Contact forces on a line: energy bounds for AABBC with masses 2 : 2 : 1

Particles on a continuous line, at zero total momentum, have H = Σpᵢ²/2mᵢ − Σgᵢⱼ δ(xᵢ − xⱼ), with ħ = 1, masses m_A = 2, m_B = 2 and m_C = 1, and couplings g_AA = 1, g_AB = 4, g_AC = −1, g_BB = 1 and g_BC = 3. Like particles are bosons. Bound the bottom E of the spectrum of AABBC, and test its stability.

Bounds given as decimals are rounded outwards (lower ones down, upper ones up), and decimal values of ε down. Percentages come from the printed numbers.

Pairs. If the kinetic energy is shared out as Σaᵢⱼpᵢⱼ², with pᵢⱼ conjugate to xᵢ − xⱼ, each attractive pair contributes at least −g²/4a. With μ the reduced mass, the naive a = 1/(8μ) drops the pairs' overall motion, and Hall and Post's a = (mᵢ + mⱼ)/(2μΣm) does not. Their optimized version also mixes spectators' momenta into each pᵢⱼ (particles are numbered alphabetically). Percentages are gaps to the best upper bound, relative to its size.
The attractive pairs AA, AB, BB and BC get a = (1/8, 1/8, 1/8, 3/16) and E ≥ −2 + 4 × (−32) − 2 + 2 × (−12) = −156 (193%), or a = (2/9, 2/9, 2/9, 1/4) and E ≥ −9/8 + 4 × (−18) − 9/8 + 2 × (−9) = −369/4 (73%). With p₁₂ = (p₁ − p₂)/2, p₁₃ = (p₁ − p₃)/2 − (13/186)p₂ + (3/62)p₄ − (7/93)p₅, p₃₄ = (p₃ − p₄)/2 and p₃₅ = (p₃ − p₅)/2 + (76/231)(p₁ + p₂) + (43/154)p₄, the shares can be a = (0.086857, 0.31800, 0.080753, 0.37654), rounded down, and E ≥ −68.24 (28%).

Orderings. Cut space into the orderings of the particles, and split each contact's g into shares y and y′ for the two orderings that meet there. In one ordering, give the particles numbers u that step up by y from left to right. Completing the squares |∂ᵢΨ + 2mᵢuᵢΨ|², with Σmu shifted to 0, absorbs those shares and leaves the energy ε = −2[Σmu² − (Σmu)²/Σm], so E ≥ min ε. One choice is y = g/2. Another is Barta's, 2mᵢuᵢ = −∂ᵢ ln ψ for ψ = exp(−Σκᵢⱼ|xᵢ − xⱼ|) with κ = μg, and then ε is ψ's local energy. Mirror images are counted together.
Here κ = 1 (AA), 4 (AB), −2/3 (AC), 1 (BB) and 2 (BC).
ordering | ε for y = g/2 | 2mu from ψ | its ε
AABBC | −42 | −25/3, −19/3, 5, 7, 8/3 | −445/9
AABCB | −81 | −25/3, −19/3, 5, −4/3, 11 | −583/9
AACBB | −106/9 | −25/3, −19/3, −16/3, 9, 11 | −829/9
ABABC | −116 | −25/3, −3, 5/3, 7, 8/3 | −325/9
ABACB | −60 | −25/3, −3, 5/3, −4/3, 11 | −463/9
ABBAC | −418/9 | −25/3, −3, −1, 29/3, 8/3 | −421/9
ABBCA | −298/9 | −25/3, −3, −1, 4, 25/3 | −407/9
ABCAB | −484/9 | −25/3, −3, 0, 1/3, 11 | −449/9
ABCBA | −116 | −25/3, −3, 0, 3, 25/3 | −353/9
ACABB | −145/9 | −25/3, −4, −23/3, 9, 11 | −815/9
ACBAB | −652/9 | −25/3, −4, 1, 1/3, 11 | −503/9
BAABC | −66 | −11, −1/3, 5/3, 7, 8/3 | −421/9
BAACB | −26 | −11, −1/3, 5/3, −4/3, 11 | −559/9
BABAC | −820/9 | −11, −1/3, −1, 29/3, 8/3 | −517/9
BACAB | −20 | −11, −1/3, 0, 1/3, 11 | −545/9
BBAAC | −250/9 | −11, −9, 23/3, 29/3, 8/3 | −829/9
Halving is limited by ABABC, where u = (0, 2, 4, 6, 15/2) and E ≥ −2[673/4 − (63/2)²/9] = −116 (118%). Barta's choice is limited by AACBB, and gives E ≥ −829/9 (73%).

Best shares. Maximizing min ε, with y + y′ ≥ g at each contact, is a convex problem, whose solution is rounded here. The last column compares its multipliers with the orderings' probabilities in the best one-term trial state, each rounded so that they add up to 1.
ordering | y | ε | probability
AABBC | 0.5, 2.79, 0.5, 0.45 | −54.08 | 0.104 / 0.113
AABCB | 0.5, 2.38, −0.89, 2.55 | −53.90 | 0.042 / 0.034
AACBB | 0.5, −1.16, 3.89, 0.5 | −54.07 | 0.029 / 0.021
ABABC | 1.72, 1.21, 1.62, 0.06 | −53.83 | 0.117 / 0.141
ABACB | 1.46, 1.62, −1.1, 2.94 | −54.07 | 0.046 / 0.042
ABBAC | 2.05, 0.5, 2.38, −0.9 | −54.05 | 0.114 / 0.130
ABBCA | 1.98, 0.5, 2.25, −0.1 | −54.14 | 0.040 / 0.047
ABCAB | 1.52, 1.13, 0.1, 2.26 | −53.97 | 0.037 / 0.039
ABCBA | 1.74, 0.75, 0.75, 1.74 | −54.11 | 0.020 / 0.024
ACABB | −0.13, 0.16, 3.18, 0.5 | −54.18 | 0.033 / 0.026
ACBAB | −0.08, 1.87, 0.82, 2.02 | −53.99 | 0.039 / 0.039
BAABC | 2.28, 0.5, 1.99, −0.19 | −54.10 | 0.111 / 0.116
BAACB | 2.54, 0.5, −1.12, 3.19 | −53.96 | 0.042 / 0.035
BABAC | 1.95, 0.94, 2.01, −0.92 | −54.04 | 0.113 / 0.106
BACAB | 2.48, 0.12, 0.12, 2.48 | −54.20 | 0.017 / 0.016
BBAAC | 0.5, 3.06, 0.5, −0.87 | −54.09 | 0.096 / 0.071
So E ≥ −54.20, and with six decimals in y, E ≥ −54.03 (1.4%, 0.1 s).

Upper bounds. The state exp(−Σ c × gap between neighbours) is continuous if each rate c depends only on the two groups that the gap separates, and an ordering then has weight Π1/c, as does its mirror image.
Barta's ψ has c = 25/3 (A|ABBC), 11 (B|AABC), 8/3 (C|AABB), 44/3 (AA|BBC), 34/3 (AB|ABC), 37/3 (AC|ABB), 20 (BB|AAC) and 29/3 (BC|AAB), and the weighted mean of its ε gives E ≤ −52.04. Rates (9, 11, 3.3, 15, 12, 12, 18, 11) give −52.83, and a sum of six such terms gives −53.31 (9.2 s).

Result. The same method bounds the fragments, whose energies are the break-up thresholds. For the whole cluster, −54.03 ≤ E ≤ −53.31. The thresholds obey E(AABB) ≥ −47.46, E(ABBC) ≥ −27.58, E(AAB) + E(BC) ≥ −22.68 and E(AABC) ≥ −20.93, and the rest are no lower than the last, so AABBC is stable by at least 5.8.